Adsorbed layer on the triangular lattice, with a hard core, V₂, V₃, V₄ and V₅

The infinite triangular lattice consists of the integer points (x, y), with metric R² = x² + xy + y². Each site has an occupation n = 0 or 1, and H = Σ V nᵢnⱼ, counting each pair once, with couplings labelled by symmetry class. No two particles may form a pair of class 1. The particles model adatoms on the fcc hollow sites of a (111) face, ignoring any lower symmetry of the substrate.

class | R² | example | pairs per site
1 | 1 | (0,0) to (1,0) | 3
2 | 3 | (0,0) to (1,1) | 3
3 | 4 | (0,0) to (2,0) | 3
4 | 7 | (0,0) to (2,1) | 6
5 | 9 | (0,0) to (3,0) | 3

Bound the least energy per site E₀ at each coverage θ from 0 to close packing, for (V₂, V₃, V₄, V₅) = (6, 5, 1, 1) and (10, 6, 4, 1).

With spatial averages θ = ⟨n⟩ and P = ⟨nᵢnⱼ⟩, the energy per site is E = 3V₂P₂ + 3V₃P₃ + 6V₄P₄ + 3V₅P₅. An inequality that holds in every state of a small cluster can be averaged over all the cluster's symmetry images. That makes it a linear constraint on these moments in any configuration, periodic or not. Below, a, b, c, … are the values on a cluster's sites, in order, and brackets give the classes of their pairs. Coexisting domains of two structures attain the chord between their points (θ, E). Kanamori's method proves a chord to be E₀ by writing E minus the chord as a sum of nonnegative terms.

For (6, 5, 1, 1), E = 18P₂ + 15P₃ + 6P₄ + 3P₅. A search of periodic cells suggests these structures, with moments (θ, P₂, P₃, P₄, P₅):
I: the empty lattice; (0, 0, 0, 0, 0); E = 0
II: particles only at (0,0), with periods (2,2), (−2,4) (12-site 2√3×2√3 cell); (1/12, 0, 0, 0, 0); E = 0
III: particles only where 2x − y ≡ 0 mod 8 (8-site cell); (1/8, 0, 0, 1/24, 0); E = 1/4
IV: particles only where 2x − y ≡ 0 mod 7 (7-site √7×√7 cell); (1/7, 0, 0, 1/14, 0); E = 3/7
V: particles only where x − y ≡ 0 mod 5 (5-site cell); (1/5, 1/15, 0, 1/15, 0); E = 8/5
VI: particles only where x − y ≡ 0 mod 4 (4-site cell); (1/4, 1/12, 1/12, 1/12, 0); E = 13/4
VII: particles only where x − y ≡ 0, 3 mod 7 (7-site cell); (2/7, 4/21, 1/21, 1/21, 2/21); E = 33/7
VIII: particles only where x − y ≡ 0 mod 3 (3-site √3×√3 cell); (1/3, 1/3, 0, 0, 1/3); E = 7

Chord I–II is exact, as E = 18P₂ + 15P₃ + 6P₄ + 3P₅ ≥ 0.
On the 12-site cluster a (0,−1), b (1,−1), c (2,−1), d (−1,0), e (0,0), f (1,0), g (2,0), k (−1,1), l (0,1), m (1,1), o (−1,2), p (0,2), add these lines, whose means follow the arrows:
  −(a + b + c + d + e + f + g + k + l + m + o + p) → −12θ
  af + ak + bd + bg + bl + ce + cm + dl + em + eo + fk + fp + gl + kp + mo → 15P₂
  ac + al + bk + bm + cl + df + do + eg + ep + fo + gp + km → 12P₃
  ag + am + ao + bo + bp + cd + ck + cp + dm + dp + gk + go → 12P₄
  ap + co + dg → 3P₅
Over 115 allowed states the least sum is −1, so L₁ = 1 − 12θ + 15P₂ + 12P₃ + 12P₄ + 3P₅ ≥ 0.
Chord II–III is exact, as E − (6θ − 1/2) = (1/2)L₁ + (21/2)P₂ + 9P₃ + (3/2)P₅ ≥ 0.
On the 10-site cluster a (1,−1), b (2,−1), c (0,0), d (1,0), e (2,0), f (0,1), g (1,1), k (2,1), l (0,2), m (1,2), add:
  −(a + b + c + d + e + f + g + k + l + m) → −10θ
  ae + af + bc + bg + cg + dk + dl + ef + em + fm + kl → 11P₂
  ag + bf + bk + ce + cl + dm + el + fk → 8P₃
  ak + al + bl + bm + ck + cm → 6P₄
  am → P₅
Over 57 allowed states the least sum is −1, so L₂ = 1 − 10θ + 11P₂ + 8P₃ + 6P₄ + P₅ ≥ 0.
Chord III–IV is exact, as E − (10θ − 1) = L₂ + 7P₂ + 7P₃ + 2P₅ ≥ 0.
On the centred hexagon a (1,0), b (2,0), c (0,1), d (1,1), e (2,1), f (0,2), g (1,2), add:
  −(a + b + c + d + e + f + g) → −7θ
  ae + af + bc + bg + cg + ef → 6P₂
  ag + bf + ce → 3P₃
Over 19 allowed states the least sum is −1, so L₃ = 1 − 7θ + 6P₂ + 3P₃ ≥ 0.
On a (0,0), b (1,0), c (2,0), d (3,0), e (0,1), f (1,1), g (2,1), k (0,2), l (1,2), add:
  −(a + b + c + d + e + f + g + k + l) → −9θ
  af + bg + bk + ce + cl + df + el + gk → 8P₂
  ac + ak + bd + bl + ck + dl + eg → 7P₃
  ag + al + de + dk → 4P₄
  ad → P₅
Over 41 allowed states the least sum is −1, so L₄ = 1 − 9θ + 8P₂ + 7P₃ + 4P₄ + P₅ ≥ 0.
Chord IV–V is exact, as E − ((41/2)θ − 5/2) = L₃ + (3/2)L₄ + (3/2)P₃ + (3/2)P₅ ≥ 0.
On a (0,0), b (1,0), c (2,0), d (0,1), e (1,1), f (0,2) [ab, ad, bc, bd, be, ce, de, df, ef excluded; ae, bf, cd in class 2; ac, af, cf in 3], L₅ = ⟨acf + (1−a)(1−b)(1−c)(1−d)(1−e)(1−f)⟩ = 1 − 6θ + 3P₂ + 3P₃ ≥ 0.
On a (0,0), b (1,0), c (2,0), d (3,0), e (0,1), f (1,1), g (2,1), add:
  −(a + b + c + d + e + f + g) → −7θ
  af + bg + ce + df → 4P₂
  ac + bd + eg → 3P₃
  ag + de → 2P₄
  ad → P₅
Over 19 allowed states the least sum is −1, so L₆ = 1 − 7θ + 4P₂ + 3P₃ + 2P₄ + P₅ ≥ 0.
Chord V–VI is exact, as E − (33θ − 5) = 2L₅ + 3L₆ ≥ 0.
On the centred triangle a (0,0), b (3,0), c (1,1), d (0,3) [ac, bc, cd in 2; ab, ad, bd in 5], the integer N = a+b−c+d has ⟨N⟩ = 2θ and ⟨N²⟩ = 4θ − 6P₂ + 6P₅, so N(N−1) ≥ 0 gives L₇ = θ − 3P₂ + 3P₅ ≥ 0.
On a (0,0), b (1,0), c (2,0), d (0,1), e (1,1), f (2,1) [ab, ad, bc, bd, be, ce, cf, de, ef excluded; ae, bf, cd in 2; ac, df in 3; af in 4], L₈ = ⟨(1−a)(1−b)(1−c)(1−d)(1−e)(1−f)⟩ = 1 − 6θ + 3P₂ + 2P₃ + P₄ ≥ 0.
Chord VI–VII is exact, as E − (41θ − 7) = L₅ + L₇ + 6L₈ ≥ 0.
On (0,0), (3,0), (1,1) [ac, bc in 2; ab in 5], (a+b−c)(a+b−c−1) ≥ 0 gives L₉ = θ − 2P₂ + P₅ ≥ 0.
On a (0,0), b (1,0), c (0,1), d (2,1) [ab, ac, bc excluded; bd in 2; cd in 3; ad in 4], N = a+b+c−d has ⟨N⟩ = 2θ and ⟨N²⟩ = 4θ − 2P₂ − 2P₃ − 2P₄, so N(N−1) ≥ 0 gives L₁₀ = θ − P₂ − P₃ − P₄ ≥ 0.
Chord VII–VIII is exact, as E − (48θ − 9) = 9L₈ + 3L₉ + 3L₁₀ ≥ 0.
Also 1/3 − θ = (1/3)L₅ + L₁₀ + P₄, so VIII is close-packed.

So at chemical potential μ the ground state has θ = 1/12 for 0 < μ < 6, θ = 1/8 for 6 < μ < 10, θ = 1/7 for 10 < μ < 41/2, θ = 1/5 for 41/2 < μ < 33, θ = 1/4 for 33 < μ < 41 and θ = 2/7 for 41 < μ < 48. A linear program at fixed θ also bounds E₀, starting from the range that the one-site moment leaves each term alone (Fréchet's inequalities). The table gives its bound at the θ of II, III, IV, V, VI, VII and VIII as larger clusters are admitted, and the worst gap there, relative to |E| = 7 of VIII.

θ | 1/12 | 1/8 | 1/7 | 1/5 | 1/4 | 2/7 | 1/3 | gap
each term alone (Fréchet) | 0 | 0 | 0 | 0 | 0 | 0 | 0 | 100%
plus L on ≤ 3 sites | 0 | 0 | 0 | 0 | 0 | 0 | 0 | 100%
plus L on ≤ 4 sites | 0 | 0 | 0 | 0 | 0 | 0 | 0 | 100%
plus L on ≤ 6 sites | 0 | 0 | 0 | 6/5 | 13/4 | 33/7 | 7 | 6.1%
plus L on ≤ 7 sites | 0 | 0 | 0 | 8/5 | 13/4 | 33/7 | 7 | 6.1%
plus L on ≤ 9 sites | 0 | 3/16 | 3/7 | 8/5 | 13/4 | 33/7 | 7 | 0.89%
plus L on ≤ 10 sites | 0 | 1/4 | 3/7 | 8/5 | 13/4 | 33/7 | 7 | 0
plus L on ≤ 12 sites | 0 | 1/4 | 3/7 | 8/5 | 13/4 | 33/7 | 7 | 0

For (10, 6, 4, 1), E = 30P₂ + 18P₃ + 24P₄ + 3P₅. The candidates are:
I: θ = 0, E = 0
II: θ = 1/12, E = 0
IX: particles only at (0,0), with periods (3,0), (0,3) (9-site 3×3 cell); (1/9, 0, 0, 0, 1/9); E = 1/3
X: particles only at (0,0), (2,0), with periods (2,2), (−2,4) (12-site 2√3×2√3 cell); (1/6, 0, 1/12, 0, 0); E = 3/2
XI: particles only at (0,0), with periods (2,0), (0,2) (4-site 2×2 cell); (1/4, 0, 1/4, 0, 0); E = 9/2
VIII: θ = 1/3, E = 11

Chord I–II is exact, as E = 30P₂ + 18P₃ + 24P₄ + 3P₅ ≥ 0.
Chord II–IX is exact, as E − (12θ − 1) = L₁ + 15P₂ + 6P₃ + 12P₄ ≥ 0.
Chord IX–X is exact, as E − (21θ − 2) = (1/2)L₁ + (3/2)L₂ + 6P₂ + 9P₄ ≥ 0.
On a (0,−1), b (−1,0), c (0,0), d (1,0), e (2,0), f (−1,1), g (0,1), k (1,1), add:
  −(a + b + c + d + e + f + g + k) → −8θ
  ad + af + bg + ck + df + eg → 6P₂
  ag + bd + ce + fk → 4P₃
  ae + ak + bk + ef → 4P₄
  be → P₅
Over 29 allowed states the least sum is −1, so L₁₁ = 1 − 8θ + 6P₂ + 4P₃ + 4P₄ + P₅ ≥ 0.
On a (2,−1), b (−1,0), c (0,0), d (1,0), e (−1,1), f (0,1), g (1,1), k (0,2), add:
  −(a + b + c + d + e + f + g + k) → −8θ
  ac + ag + bf + cg + de + dk + ek → 7P₂
  af + bd + ck + eg → 4P₃
  ab + ae + ak + bg + bk → 5P₄
Over 34 allowed states the least sum is −1, so L₁₂ = 1 − 8θ + 7P₂ + 4P₃ + 5P₄ ≥ 0.
Chord X–XI is exact, as E − (36θ − 9/2) = 3L₁₁ + (3/2)L₁₂ + (3/2)P₂ + (9/2)P₄ ≥ 0.
On a (0,−1), b (−2,0), c (1,0), d (0,1) [cd excluded; ab, ac in 2; ad in 3; bd in 4; bc in 5], N = b+c+d−a has ⟨N⟩ = 2θ and ⟨N²⟩ = 4θ − 4P₂ − 2P₃ + 2P₄ + 2P₅, so N(N−1) ≥ 0 gives L₁₃ = θ − 2P₂ − P₃ + P₄ + P₅ ≥ 0.
Chord XI–VIII is exact, as E − (78θ − 15) = 15L₈ + 9L₁₀ + 3L₁₃ + 15P₄ ≥ 0.
So θ = 1/12 for 0 < μ < 12, θ = 1/9 for 12 < μ < 21, θ = 1/6 for 21 < μ < 36 and θ = 1/4 for 36 < μ < 78. At θ = 1/3 the linear program's bound, with Fréchet's inequalities always kept, drops from 11 to 8 without L₈ and 10 without L₁₀. No other single L matters there.

The searches whose results were kept took 0.7 s, with candidate clusters and inequalities already listed.